One qubit and three modes with anisotropic and transverse coupling

With Pauli matrices X, Y, Z and untruncated oscillators a, b and c, in units of a's quantum,
H = 0.5Z + a†a + b†b + 2c†c + [(0.8X − 0.4iY)a† + h.c.] + 0.4X(b + b†) + 0.6X(c + c†).
Bound the ground energy E from below, by sums of squares and by constraints on the ground state's moments.

Bounds are rounded outwards (lower ones down, upper ones up). Gaps and percentages come from the printed numbers, unless stated otherwise.

H is real and commutes with Z(−1)^(a†a + b†b + c†c). A Ritz state with up to 10 quanta gives E ≤ −1.08905556, which is S ≈ 0.589 below the uncoupled level at −0.500. Dropping the squares A†A with A = 0.8X − 0.4iY + a, A†A with A = 0.4X + b and 2A†A with A = 0.3X + c leaves −1.14 − 0.14Z, so E ≥ −1.2800, a gap of 0.32 S.

Any other squares A†A may be dropped too, if what remains acts on the qubit alone. Letting A combine a, a†, b, b†, c, c† and qubit operators of the same symmetry gives −1.1744, closing 55% of that gap. Further terms in A, the best pair first, with the runners-up in brackets:
Za and Za†: −1.1074, 90% closed (in their place, the pair with Zb would reach about −1.1508 and that with Zc −1.1549).
Zb and Zb†: −1.1035, 92% closed (in their place, the pair with Zc would reach about −1.1055).
Zc and Zc†: −1.1021, 93% closed.

Pruned and rounded, such a certificate is H = R + Σ Qᵢⱼvᵢ†vⱼ, with Q positive semidefinite and given by its lower triangle:
v = (X, iY, a, a†, b, b†, c, c†, Za, Za†),
Q = [0.508; −0.231, 0.559; 0.052, 0.005, 0.029; 0.044, −0.001, 0.022, 0.02; 0.372, −0.031, −0.006, −0.007, 0.994; 0.028, −0.031, 0.007, 0.006, 0, 0.006; 0.571, −0.039, −0.005, −0.006, −0.004, −0.001, 1.994; 0.029, −0.039, 0.006, 0.005, 0.001, 0.004, 0, 0.006; −0.322, 0.706, −0.019, −0.023, −0.007, −0.046, −0.006, −0.056, 0.925; 0.084, −0.002, 0.023, 0.019, 0.046, 0.007, 0.056, 0.006, −0.022, 0.026].
Expanding reproduces H's terms with oscillators, for example:
Xa: 0.052 + 0.044 + 0.706 − 0.002 = 0.8
iYa: 0.322 + 0.084 − 0.005 − 0.001 = 0.4
Xb: 0.372 + 0.028 = 0.4
Xc: 0.571 + 0.029 = 0.6
a†a: 0.029 + 0.02 + 0.925 + 0.026 = 1
b†b: 0.994 + 0.006 = 1
c†c: 1.994 + 0.006 = 2
iYb: 0.031 − 0.031 = 0
iYc: 0.039 − 0.039 = 0
a²: 0.022 − 0.022 = 0
What remains is R = −1.125, so E ≥ −1.125. This short version closes 81% of the first gap.

Allowing every A that is linear in the oscillators is the same as minimizing ⟨H⟩ over moments of degree 2 with all ⟨A†A⟩ ≥ 0, and gives −1.1021. An eigenstate also has ⟨[H, O]⟩ = 0, which that optimum violates. Of the most violated cases, these four gain most, with shares from unrounded bounds:
[H, Xa] = −0.8 − 0.4Z − Xa + iYa + 0.8(Za² − Za†a) has the mean 0.048. Imposed alone, it closes 6.7% of what is left.
[H, Xb] = −0.4 − Xb + iYb + 0.8(Zab − Za†b) has the mean 0.024. Imposed alone, it closes 2.9% of what is left.
[H, Xc] = −0.6 − 2Xc + iYc + 0.8(Zac − Za†c) has the mean 0.022. Imposed alone, it closes 1.4% of what is left.
[H, iYa] = −0.4 − 0.8Z + Xa − iYa − 1.6(Za² + Za†a) − 0.8(Zab + Zb†a) − 1.2(Zac + Zc†a) has the mean −0.047. Imposed alone, it closes under 1% of what is left.
A ground state has ⟨O†[H, O]⟩ ≥ 0 as well, since O cannot lower its energy. The cases that limit the fourth moments are
O = a²: ⟨1.6Xa†²a − 0.8iYa†²a + 2a†²a²⟩ ≤ 0.
O = ab: ⟨0.4Xa†b†a + 0.8Xa†b†b − 0.4iYa†b†b + 2a†b†ab⟩ ≤ 0.
O = ac: ⟨0.6Xa†c†a + 0.8Xa†c†c − 0.4iYa†c†c + 3a†c†ac⟩ ≤ 0.
O = b²: ⟨0.8Xb†²b + 2b†²b²⟩ ≤ 0.
O = bc: ⟨0.6Xb†c†b + 0.4Xb†c†c + 3b†c†bc⟩ ≤ 0.
O = c²: ⟨1.2Xc†²c + 4c†²c²⟩ ≤ 0.

In the table O runs over the products whose commutator fits the degree, and ⟨Oᵢ†[H, Oⱼ]⟩ is a positive matrix.
constraints | moments | lower bound | gap/S | time
degree 2: squares | 31 | −1.1021 | 0.022 | 20 ms
and [H, O] | 31 | −1.1005 | 0.019 | 20 ms
and O†[H, O] | 31 | −1.1005 | 0.019 | 30 ms
degree 4: squares alone | 219 | −1.1021 | 0.022 | 0.2 s
and O†[H, O] for O = a², ab, ac, b², bc, c² | 219 | −1.08986 | 0.0014 | 0.2 s
and [H, O] | 219 | −1.08941 | 6.0e-4 | 0.2 s
and O†[H, O] | 219 | −1.08905563 | 1.2e-7 | 0.4 s
Squares of degree 4 alone gain nothing, as their quartic terms cannot cancel. The solver's residuals are bounded with the ground state's ‖aᵏψ‖ ≤ 1.2ᵏ, ‖bᵏψ‖ ≤ 0.4ᵏ and ‖cᵏψ‖ ≤ 0.3ᵏ, which follow from taking those powers for O. Maximizing ⟨H⟩ under the last row's constraints gives E ≤ −1.0858 with no trial state.

With ⟨H⟩ held below the Ritz bound, the sixth row encloses these moments of the equal mixture of ground states:
moment | first row's optimum (uncertified) | proved
⟨Z⟩ | 0.009 | [−0.064, −0.059]
⟨Xa⟩ | −0.795 | [−0.757, −0.755]
⟨iYa⟩ | −0.268 | [−0.214, −0.209]
⟨Xb⟩ | −0.364 | [−0.3566, −0.3559]
⟨Xc⟩ | −0.281 | [−0.2773, −0.2769]
⟨a²⟩ | 0.529 | [0.519, 0.522]
⟨a†a⟩ | 0.709 | [0.644, 0.648]
⟨b†b⟩ | 0.138 | [0.1331, 0.1338]
⟨c†c⟩ | 0.081 | [0.0794, 0.0798]